Ground state of 20 particles with the Riesz repulsion 1/r² in a 3D quartic trap

20 identical classical particles move in 3 dimensions, each with the energy U = ρ⁴/4 at distance ρ from the centre. Each of the 190 pairs adds v = 1/r², with r the straight-line distance. Enclose the lowest energy E₀ over all configurations.

Bounds are rounded outwards (lower ones down, upper ones up). Gaps come from the printed bounds, and shares of the gap are rounded so that they add up.

The tangent in r² at r = 2.09 gives v ≥ 0.45786 − 0.052411r² (rounded outwards). As Σ_pairs r² ≤ 20 Σρ², each particle is left with U − 1.04822ρ² ≥ −1.0988, and E₀ ≥ 65.0.

The best of 600 numerical descents (point group D3h), with its particles grouped by ρ, and with distances and energies from the unrounded positions:
particles | ρ | nearest r | ΣU | Σv within
20 | 1.53 to 1.55 | 1.21 to 1.22 | 28.20 | 56.40
The total, verified and rounded up, gives E₀ ≤ 84.60.

Let K(x, x′) = Σ_m K_m(ρ, ρ′) P_m(cos γ), with Legendre polynomials of the angle γ at the centre. If each K_m is a positive semidefinite form in a few functions of ρ, then Σ_ij K, with i = j included, is a sum of squares. Subtracting it and sharing the one-body terms among the pairs gives E₀ ≥ 190 min [v − 2K(x, x′) + W(x) + W(x′)] with W = [U − K(x, x)]/19. With functions adapted to the trial configuration above, a semidefinite program picks K at sampled positions, and the minimum is then bounded rigorously on small cells, and far out by the growth of U. Its dual, the relaxed optimum, is a pair distribution that no configuration need have. The table gives its (uncertified) particle count and mean ρ. Gaps are relative to 20a|v′(a)| = 26.9, with a = 1.22 the median nearest distance.
functions for m = 0, 1, … | relaxed optimum | lower bound | gap | seconds
3 1 1 1 | 20 at 1.45 | 77.57 | 26% | 4.1
4 2 2 1 1 | 20 at 1.53 | 82.33 | 8.4% | 5.3
4 3 2 2 1 1 1 | 20 at 1.53 | 84.04 | 2.1% | 4.7
5 4 3 3 2 2 2 1 1 | 20 at 1.54 | 84.33 | 1.0% | 6.6
6 4 4 3 3 3 2 2 1 1 1 0 1 | 20 at 1.54 | 84.35 | 0.93% | 6.9

A harmonic costs nothing on a thin shell where its own sum vanishes. On the trial's largest row, the unrounded angles give Σ_ij P_m(cos γ) = 0, 0.001, 0.05, 0.16, 8×10⁻⁵, 3.92, 15.22, 101.2, 12.71, 2.7, 8.51, 11.83 for m = 1 to 12. Of the best kernel's gap of 0.25 (with shares from unrounded values), 30% is the trial's Σ_ij K, led by m = 6 (20%), m = 4 (5%) and m = 3 (3%). Passing from sampled positions to whole cells loses 5%, and the rest is pairs above the minimum.

In all, 84.35 ≤ E₀ ≤ 84.60, a gap of 0.93% against the tangent's 73%.